Charge transfer with three strictly correlated electrons on 5 sites of a triangular lattice

A finite lattice model has three electrons, at most one per site. Along two unit vectors at 60°, the sites are A (3,0), B (1,1), C (2,1), D (0,2), E (0,3):

      A
   B C
  D
   E

The Coulomb pair energy 36/r is rounded to w = 36, 21, 18, 14, 12 at squared distances r² = 1, 3, 4, 7, 9. For 0 ≤ x ≤ 0.6 the mean occupations are ρ = A 0.4 + x, B 1 − x, C 1 − x, D 0.4, E 0.2 + x. A plan is a mixture of configurations (lists of occupied sites) with these means, and V(x) is the least mean repulsion of any plan.

The pair energies are
   B  C  D  E
A 21 36 14 12
B    36 36 21
C       21 18
D          36

Lower bounds. For a potential u on the sites, let c be the least of repulsion minus summed u over the 10 configurations. Averaging over a plan gives V(x) ≥ c + Σ u_i ρ_i(x), a line of slope u_A + u_E − u_B − u_C. Each u below is optimal at the stated x, and a configuration that attains c is in brackets.
1. At x = 0, u = (18, 40, 40, 18, 0) has c = 93 − 98 = −5 (ABC) and Σuρ = 94.4 − 62x, so V ≥ 89.4 − 62x.
2. At x = 0.6, u = (0, 1, 13, 9, 4) has c = 54 − 5 = 49 (ABE) and Σuρ = 18.4 − 10x, so V ≥ 67.4 − 10x.
3. Lines 1 and 2 cross at x ≈ 0.42, where u = (0, 9, 21, 9, 4) has c = 54 − 13 = 41 (ABE) and Σuρ = 34.4 − 26x, so V ≥ 75.4 − 26x.
4. Lines 1 and 3 cross at x ≈ 0.39, where u = (18, 39, 39, 17, 0) has c = 93 − 96 = −3 (ABC) and Σuρ = 92 − 60x, so V ≥ 89 − 60x.

Upper bounds. At both ends, and wherever the highest line changes, a plan attains it:
x = 0: 0.4 ABC + 0.4 BCD + 0.2 BCE costs 0.4·93 + 0.4·93 + 0.2·75 = 89.4.
Lines 1 and 4, x = 0.4/2 = 0.2: 0.4 BCE + 0.2 ABC + 0.2 ABD + 0.2 ACD costs 0.4·75 + 0.2·93 + 0.2·71 + 0.2·71 = 77.
Lines 4 and 3, x = 13.6/34 = 0.4: 0.4 ABE + 0.4 ACD + 0.2 BCE costs 0.4·54 + 0.4·71 + 0.2·75 = 65.
Lines 3 and 2, x = 8/16 = 0.5: 0.5 ABE + 0.3 ACD + 0.1 ACE + 0.1 CDE costs 0.5·54 + 0.3·71 + 0.1·66 + 0.1·75 = 62.4.
x = 0.6: 0.4 ABE + 0.2 ACD + 0.2 ACE + 0.2 ADE costs 0.4·54 + 0.2·71 + 0.2·66 + 0.2·62 = 61.4.
Mixing neighbouring plans attains it in between, so V is exact throughout. Its greatest sag below its end-to-end chord is 5.73, and relative to that the largest gap was 21% with 2 lines and 6.6% with 3.

At a kink two potentials are optimal, so their difference stops a combination of counts n from fluctuating:
x | slope | in every optimal plan
0.2 | −62 → −60 | n(AE) = 1
0.4 | −60 → −26 | 11n(E) + 5n(D) − 6n(B) = 5, and also n(BD) = 1
0.5 | −26 → −10 | n(BC) = 1
For any bias b between −60 and −26, V(x) − bx is least at x = 0.4.